A lower bound on the ¹S energy of K¹⁵⁺ from three moments of the distance between electrons

In K¹⁵⁺, N = 4 electrons move around a fixed nucleus of charge Z = 19. In atomic units their nonrelativistic Hamiltonian is H = Σ h_i + Σ 1/r_ij, with h = −½∇² − Z/r and the second sum over the 6 pairs. We bound E, the lowest energy with total spin S = 0, orbital angular momentum L = 0 and even parity, in the continuum and not just in a basis set. H conserves those and the z components of S and L, so we fix them all. States and levels of H always mean those of this sector. Working is shown rounded, but the final bounds have been verified in interval arithmetic from the exact integrals. Bounds on E are rounded outwards, and the windows between them come from the printed numbers. Some other working uses unrounded values, so its last digits may not match, and a number printed as zero may only be small.

Shells and pairs
The levels of h are −Z²/2n², which is −180.5 for the K shell (1s) and −45.125 for the L shell (2s and 2p). Call everything orthogonal to them external, or X. There h ≥ −Z²/18 = −20.06. The lowest occupation of the shells is K²L², with a one-electron energy of −(5/4)Z² = −451.25. It has two ¹S terms, from the configurations A = 1s² 2s² and B = 1s² 2p².

The mean of any function of r₁₂ in a pair state is a combination of the direct and exchange radial integrals F^k and G^k of its k-th Legendre component. For Z = 1 these are:
integral | r₁₂ | 1/r₁₂ | 1/r₁₂²
F⁰(1s,1s) | 35/16 | 5/8 | 2/3
F⁰(1s,2s) | 1007/162 | 17/81 | 0.09007
G⁰(1s,2s) | −896/19683 | 16/729 | 512/10935
F⁰(1s,2p) | 2549/486 | 59/243 | 0.08833
G¹(1s,2p) | −896/2187 | 112/2187 | 256/3645
F⁰(2s,2s) | 2167/256 | 77/512 | 4/105
G¹(2s,2p) | −837/256 | 45/512 | 3/56
F⁰(2p,2p) | 1815/256 | 93/512 | 11/210
F²(2p,2p) | −165/256 | 45/512 | 2/21

They scale as 1/Z, Z and Z². Here are the pair states at Z = 19, with the mean number of pairs that the ¹S terms have in each.
pair | number in A | number in B | integrals | ⟨r₁₂⟩ | ⟨1/r₁₂⟩ | ⟨1/r₁₂²⟩
1s² ¹S | 1 | 1 | F⁰ | 0.1151 | 11.88 | 240.7
1s2s ¹S | 1 | 0 | F⁰ + G⁰ | 0.3248 | 4.405 | 49.42
1s2s ³S | 3 | 0 | F⁰ − G⁰ | 0.3296 | 3.571 | 15.61
1s2p ¹P° | 0 | 1 | F⁰ + (1/3)G¹ | 0.2689 | 4.938 | 40.34
1s2p ³P° | 0 | 3 | F⁰ − (1/3)G¹ | 0.2832 | 4.289 | 23.44
2s² ¹S | 1 | 0 | F⁰ | 0.4455 | 2.857 | 13.75
2p² ¹S | 0 | 1 | F⁰ + (2/5)F² | 0.3596 | 4.119 | 32.66
The pairs 2s² ¹S and 2p² ¹S have the same symmetry. The element between them, −G¹(2s,2p)/√3, is 0.09935 for r₁₂, −0.9641 for 1/r₁₂ and −11.17 for 1/r₁₂². That is all that connects A and B.

The upper bound
Summed over the pairs, the repulsion is 11.88 + 4.405 + 3·3.571 + 2.857 = 29.85 in A, likewise 33.80 in B, and −0.96 between them. The lower eigenvalue of that matrix is 29.63, so the hydrogenic state has the energy −421.62. With Z − q in place of Z in its orbitals, it has −(5/4)(Z² − q²) + 1.559(Z − q). That is least at q = 0.624, and gives E ≤ −422.11. Hydrogenic orbitals with the separate charges 18.7 for 1s and 17.8 for 2s, made orthogonal in order of n, give E ≤ −422.12 from A alone.

A first lower bound
Bazley's inequality says that 1/r₁₂ ≥ Π(Π r₁₂ Π)⁻¹Π for any projector Π on pair states. For each pair we may choose Π according to where the other electrons are, since that commutes with everything that acts on the pair. Take Π to project on the KK, KL or LL pair states, whichever makes the number of K electrons 2. The resulting Hamiltonian conserves the occupation of the shells. With two K electrons, each pair within the K and L shells keeps a repulsion of 1/⟨r₁₂⟩. The exception is 2s² ¹S with 2p² ¹S, whose 2 × 2 matrix has to be inverted. That gives them 2.392 and 2.964, with −0.6609 between them. All other pairs keep nothing.

In K²L² the repulsion kept is 8.686 + 3.079 + 3·3.034 + 2.392 = 23.26 in A, likewise 25.96 in B, and −0.66 between them. The lower eigenvalue of that matrix is 23.11, which gives an energy of −428.14. In K²LX, the K and L electrons must have spin 1/2. Of such terms, 1s² 2s ²S keeps the least repulsion, 8.686 + (1/2)·3.079 + (3/2)·3.034 = 14.78. In the same way, each other occupation that occurs in the sector has a floor under its energy.
occupation | one-electron energy ≥ | lowest term | repulsion kept | floor
K²LX | −426.18 | 1s² 2s ²S | 14.78 | −411.40
K²X² | −401.11 | 1s² ¹S | 8.69 | −392.43
KL³ | −315.88 | – | 0 | −315.88
KL²X | −290.81 | – | 0 | −290.81
KLX² | −265.74 | – | 0 | −265.74
L⁴ | −180.50 | – | 0 | −180.50
L³X | −155.43 | – | 0 | −155.43
L²X² | −130.36 | – | 0 | −130.36
Of the remaining occupations that symmetry doesn't rule out, KX³ has the lowest floor, −240.67.
Every floor is higher, so E ≥ −428.15.

Spending the spare energy
The other occupations have energy to spare, and we can trade it for more repulsion in the lowest one. Write V = 1/r₁₂, W = Π(Π r₁₂ Π)⁻¹Π and Q = 1 − Π. Bazley's inequality loses Δ = ΠVΠ − W. For any operator Y, expanding (1 − r₁₂Y)†V(1 − r₁₂Y) ≥ 0 gives V ≥ Y + Y† − Y†r₁₂Y. With Y = (1 − τ)W + τVΠ, that is V ≥ ΠVΠ − (1 − τ)²Δ + τ(QVΠ + ΠVQ). The last term takes the pair out of Π, and we remove it by completing a square with any κ > 0:
V ≥ ΠVΠ − (1 − τ)²Δ − τ²σ²/κ − κQ, where σ² = ΠV²Π − (ΠVΠ)².
The best τ is Δκ/(Δκ + σ²), which recovers τΔ. In return, a pair that is outside Π now attracts with strength κ. We use this only where the other electrons' shells are those of K²L² less a pair in Π, with its own κ and τ for KK, KL and LL pairs, and keep Bazley's inequality elsewhere.

For example, 1s2s ³S has Δ = 3.571 − 1/0.3296 = 0.536 and σ² = 15.61 − 3.571² = 2.86. For small κ a class of pairs recovers about κΔ²/σ². Summed over the pairs:
pairs | Δ | σ² | Δ²/σ² in A
KK | 3.19 | 99.7 | 0.10
KL | 2.93 in A, 3.49 in B | 38.6 in A, 31.1 in B | 0.22
LL | 0.465 in A, 1.16 in B, −0.303 between | 4.66 in A, 14.8 in B, −4.44 between | 0.047

Each other occupation pays for every pair whose removal leaves the same shells as removing a pair from K²L². Its spare energy, the height of its floor above −428.14, has to cover both that payment and the gain in the bound.
occupation | spare energy | payment
K²LX | 16.74 | 2κ_KL + κ_LL
K²X² | 35.72 | κ_LL
KL³ | 112.3 | 3κ_KK + 3κ_KL
KL²X | 137.3 | κ_KK + 2κ_KL
KLX² | 162.4 | κ_KL
L⁴ | 247.6 | 6κ_KK
L³X | 272.7 | 3κ_KK
L²X² | 297.8 | κ_KK

The occupation with the least to spare for each payment is K²LX. A unit of its spare energy buys at first 0.22/2 = 0.11 from KL pairs or 0.047 from LL pairs. It pays nothing for KK pairs, so only the other occupations limit κ_KK. We optimize the prices in several forms, to two digits, and note which occupation has the least left over.
form | κ_KK | κ_KL | κ_LL | least left over | gain
all equal | 5.1 | 5.1 | 5.1 | K²LX | 1.42
only KK pairs | 36 | 0 | 0 | KL³ | 1.71
only KK and KL pairs | 29 | 7 | 0 | K²LX | 2.57
only KK and LL pairs | 36 | 0 | 14 | K²LX | 1.93
all free | 29 | 6.7 | 0.68 | K²LX | 2.57

The proof
KK pairs: σ²/κ is 99.7/29 = 3.44, so take τ = 0.48 ≈ 3.19/(3.19 + 3.44). The loss is 0.52²·3.19 + 0.48²·3.44 = 1.65.
KL pairs: σ²/κ is 38.6/7 = 5.51, so take τ = 0.35 ≈ 2.93/(2.93 + 5.51). The loss is 0.65²·2.93 + 0.35²·5.51 = 1.92 in A, 2.02 in B.
LL pairs: with κ = τ = 0, the loss is still 0.465 in A, 1.16 in B, −0.303 between.
So K²L² keeps a repulsion of 25.81 in A, 28.97 in B and −0.66 between them, with the lower eigenvalue 25.68, for an energy of −425.57. After paying, the lowest other floors are −411.40 − 2·7 = −425.40 for K²LX, −315.88 − 3·29 − 3·7 = −423.88 for KL³ and −392.43 for K²X².

Result
−425.57 ≤ E ≤ −422.12. The window of 3.45 is 12% of the hydrogenic state's repulsion, where Bazley's inequality alone left 6.03.